Five protons and five neutrons in the 0h11/2 shell with a quadrupole force: bounds on the lowest I = 10, T = 0 level

Five protons and five neutrons occupy one j = 11/2 orbit, a finite basis of 24 states. In MeV,
H = −n₀ − 0.92 n₁ − 0.76 n₂ − 0.53 n₃ − 0.27 n₄ + 0.01 n₅ + 0.26 n₆ + 0.44 n₇ + 0.51 n₈ + 0.4 n₉ + 0.05 n₁₀ − 0.6 n₁₁,
where n_J counts the pairs of angular momentum J = 0, …, 11 (isospin 1 for even J, 0 for odd). The pair energies are those of a pure quadrupole–quadrupole attraction, rounded. Bound E, the lowest of the 464 levels with total spin I = 10 and isospin T = 0.

Bounds are rounded outwards (lower ones down, upper ones up), and the certificate's collected terms down. Gaps and percentages come from the printed numbers.

⟨H⟩ depends only on the mean n_J ≥ 0, so minimizing it under any conditions that every state obeys bounds E from below. There are 10·9/2 = 45 pairs, so E ≥ 45·(−1) = −45. Written as a sum over pairs, T² fixes Y = n₀ + n₂ + n₄ + n₆ + n₈ + n₁₀ at T(T + 1)/2 + 3·10·8/8 = 30. Likewise I² fixes X = 2 n₁ + 6 n₂ + 12 n₃ + 20 n₄ + 30 n₅ + 42 n₆ + 56 n₇ + 72 n₈ + 90 n₉ + 110 n₁₀ + 132 n₁₁ at I(I + 1) + 10·8·j(j + 1) = 110 + 2860 = 2970. These sum rules give −29.55, at n₀ = 21, n₁₀ = 9 and n₁₁ = 15.

The square of the rank-k multipole operator (k = 2, …, 11) can't be negative. Recoupled into pairs, it is G_k = 10 + 2 Σ R_k(J) n_J ≥ 0, with R_k(J) = −12(−1)^J{11/2 11/2 J; 11/2 11/2 k} (a 6j symbol). The isovector one (k ≥ 1) is G′_k = 30 + 2 (Σ_(J even) − 3 Σ_(J odd)) R_k(J) n_J ≥ 0. The SO(5) quasi-spin Casimir gives n₀ = [(10 − v)(20 − v)/4 + t(t + 1)]/12 at seniority v and reduced isospin t. State counting allows (v, t) = (4, 1), (6, 2), (6, 0), (8, 1) and (10, 0), with n₀ = 13/6, 5/3, 7/6, 2/3 and 0, so n₀ ≤ 13/6.

Of these 22 inequalities the minimum violates twelve. Each step imposes the violated one that raises the bound most. Only the closest runners-up are named, and bounds come from the unrounded minima.
1. G₁₁ = 10 − (1352078 n₀ − 1144066 n₁ + 817190 n₂ − 490314 n₃ + 245157 n₄ − 100947 n₅ + 33649 n₆ − 8855 n₇ + 1771 n₈ − 253 n₉ + 23 n₁₀ − n₁₁)/676039 is −32.0 there. Imposing G₁₁ ≥ 0 gives E ≥ −22.29, at n₀ ≈ 11.68, n₁ ≈ 7.89, n₁₀ ≈ 18.32 and n₁₁ ≈ 7.11. In its place, G₃ (which was −29) would give −22.90, G′₃ (which was −52) would give −23.90 and G′₁ (which was −78) would give −24.59.
2. G₃ = 10 − (6006 n₀ + 4998 n₁ + 3198 n₂ + 1006 n₃ − 1058 n₄ − 2450 n₅ − 2730 n₆ − 1722 n₇ + 294 n₈ + 2358 n₉ + 2574 n₁₀ − 2178 n₁₁)/3003 is −37.0 there. Imposing G₃ ≥ 0 gives E ≥ −19.24, at n₁ ≈ 2.87, n₂ ≈ 8.93, n₄ ≈ 11.20, n₁₀ ≈ 9.87 and n₁₁ ≈ 12.13. In its place, G′₁₁ (which was −33) would give −19.33, G′₂ (which was −18) would give −19.37 and G₅ (which was −34) would give −21.15.
3. G′₁ = 30 − (286 n₀ − 834 n₁ + 262 n₂ − 714 n₃ + 206 n₄ − 498 n₅ + 118 n₆ − 186 n₇ − 2 n₈ + 222 n₉ − 154 n₁₀ + 726 n₁₁)/143 is −36.7 there. Imposing G′₁ ≥ 0 gives E ≥ −16.02, at n₁ ≈ 5.39, n₂ ≈ 2.43, n₄ ≈ 15.07, n₁₀ ≈ 12.50 and n₁₁ ≈ 9.61. In its place, G′₂ (which was −11) would give −16.74.
4. G′₂ = 30 + (10010 n₀ − 27510 n₁ + 7562 n₂ − 15990 n₃ + 2690 n₄ + 210 n₅ − 2590 n₆ + 13314 n₇ − 5110 n₈ + 12090 n₉ − 550 n₁₀ − 18150 n₁₁)/5005 is −24.1 there. Imposing G′₂ ≥ 0 gives E ≥ −15.15, at n₂ ≈ 7.86, n₃ ≈ 4.11, n₄ ≈ 8.80, n₅ ≈ 2.04, n₁₀ ≈ 13.35 and n₁₁ ≈ 8.85. In its place, G₄ (which was −2.4) would give −15.71.
5. G₄ = 10 + (6006 n₀ + 4326 n₁ + 1614 n₂ − 1058 n₃ − 2593 n₄ − 2345 n₅ − 525 n₆ + 1659 n₇ + 2373 n₈ + 333 n₉ − 2871 n₁₀ + 1089 n₁₁)/3003 is −5.97 there. Imposing G₄ ≥ 0 gives E ≥ −14.32, at n₀ ≈ 4.96, n₁ ≈ 1.52, n₃ ≈ 1.24, n₄ ≈ 11.05, n₅ ≈ 3.48, n₆ ≈ 0.999, n₁₀ ≈ 12.98 and n₁₁ ≈ 8.76. In its place, G′₃ (which was −6.8) would give −14.55.
6. G′₃ = 30 − (6006 n₀ − 14994 n₁ + 3198 n₂ − 3018 n₃ − 1058 n₄ + 7350 n₅ − 2730 n₆ + 5166 n₇ + 294 n₈ − 7074 n₉ + 2574 n₁₀ + 6534 n₁₁)/3003 is −5.0 there. Imposing G′₃ ≥ 0 gives E ≥ −14.12, at n₀ ≈ 4.27, n₁ ≈ 2.54, n₄ ≈ 12.41, n₅ ≈ 3.17, n₆ ≈ 0.326, n₇ ≈ 0.619, n₁₀ ≈ 12.99 and n₁₁ ≈ 8.66. In its place, n₀ ≤ 13/6 would give −14.24.
7. Imposing n₀ ≤ 13/6 gives E ≥ −14.05, at n₀ = 13/6, n₁ ≈ 2.54, n₂ ≈ 3.86, n₄ ≈ 9.89, n₅ ≈ 3.15, n₆ ≈ 1.15, n₇ ≈ 0.652, n₁₀ ≈ 12.93 and n₁₁ ≈ 8.66. In its place, G₇ (which was −9.4) would give −14.05.
Now all 22 hold, and G₁₁ is no longer tight. For a certificate, subtract the conditions with rounded multipliers, collect terms, and give all 45 pairs the lowest coefficient:
H ≥ H − 0.4539 G₃ − 0.1316 G′₁ − 0.1277 G′₂ − 0.1888 G₄ − 0.05276 G′₃ − 0.03595 (13/6 − n₀) − 0.4607 (Y − 30) − 0.007797 (X − 2970)
≥ 21.1113 − 0.7813 n₀ − 0.7812 n₁ − 0.7813 n₂ − 0.7072 n₃ − 0.7812 n₄ − 0.7814 n₅ − 0.7811 n₆ − 0.7814 n₇ − 0.4832 n₈ − 0.1948 n₉ − 0.7813 n₁₀ − 0.7809 n₁₁
≥ 21.1113 − 45·0.7814 ≥ −14.06. The unrounded certificate, which isn't printed, proves the stronger −14.05.
Leaving out one group at a time, the linear program falls to −18.48 without the G′_k, to −17.11 without the odd-rank G_k, to −14.54 without the even-rank G_k and by just 0.0009 (before rounding) without seniority.

Trial states in this sector bound E from above. The best I = 10, T = 0 vector in 15,178 determinants (0.6 s), with n_J ≈ 1.16, 1.00, 4.35, 1.81, 5.80, 1.83, 4.68, 1.46, 4.02, 2.19, 9.99, 6.71, gives E ≤ −6.64. (A state of greatest G₂ does as well, to two decimals.) The best vector's excess of 7.42 MeV over −14.06 comes from the certificate's terms (multiplier times value in the unrounded state), led by 0.4539·3.59 for G₃ (22%), 0.5866·2.19 for n₉ (17%), 0.2982·4.02 for n₈ (16%), 0.1277·8.02 for G′₂ (14%) and 0.1888·5.31 for G₄ (14%).

For O of the form a†a†a† (T1) or a†a†a (T2), the three-body terms of O†O + OO† ≥ 0 cancel, which leaves 61 matrix conditions on the n_J, of size ≤ 12. Step 7 violates 40, above all T2 at rank 7/2 and isospin 1/2. That one implies 15 n₀ + 4 n₁ + 14 n₂ + 10 n₃ + 6 n₄ + n₅ + 11 n₆ + 2 n₇ + 21 n₈ + 85 n₉ − 24 n₁₀ − 21 n₁₁ ≥ 0, where step 7 has −319, and this cut alone gives −11.48. With all 61, a minimum (uncertified) has n_J ≈ 1.11, 1.12, 5.00, 1.94, 5.92, 1.79, 3.89, 1.26, 3.40, 1.99, 10.67, 6.89.
conditions | E ≥ | gap | time
sum rules | −29.55 | 281% | <1 ms
linear program | −14.05 | 91% | 4 ms
+ T1 | −10.14 | 43% | 30 ms
+ T2 | −8.06 | 17% | 80 ms
Gaps to the upper bound are shares of the 8.16 MeV of binding below 1.52, the mean energy of all T = 0 states. So −8.06 ≤ E ≤ −6.64 MeV, with the lower bound from the T2 row, whose own certificate isn't printed.

Nearby spins have these numbers of levels, two lower bounds and upper bound.
I | levels | linear program | + T1, T2 | E ≤
6 | 412 | −14.58 | −8.69 | −6.07
7 | 473 | −14.47 | −8.57 | −7.43
8 | 461 | −14.34 | −8.42 | −7.18
9 | 496 | −14.20 | −8.25 | −6.93
10 | 464 | −14.05 | −8.06 | −6.64
11 | 476 | −13.88 | −7.86 | −6.35
12 | 429 | −13.69 | −7.63 | −6.03
13 | 422 | −13.45 | −7.38 | −5.79
A further trial vector, of unrestricted spin, puts the lowest T = 0 level at or below −7.50. Run on all 35 possible spins, listed or not, the linear program leaves I ≤ 27 for it, the least bound among the rest being −7.13 at I = 28. Adding T1 and T2 leaves I ≤ 12, the least bound among the rest being −7.38 at I = 13.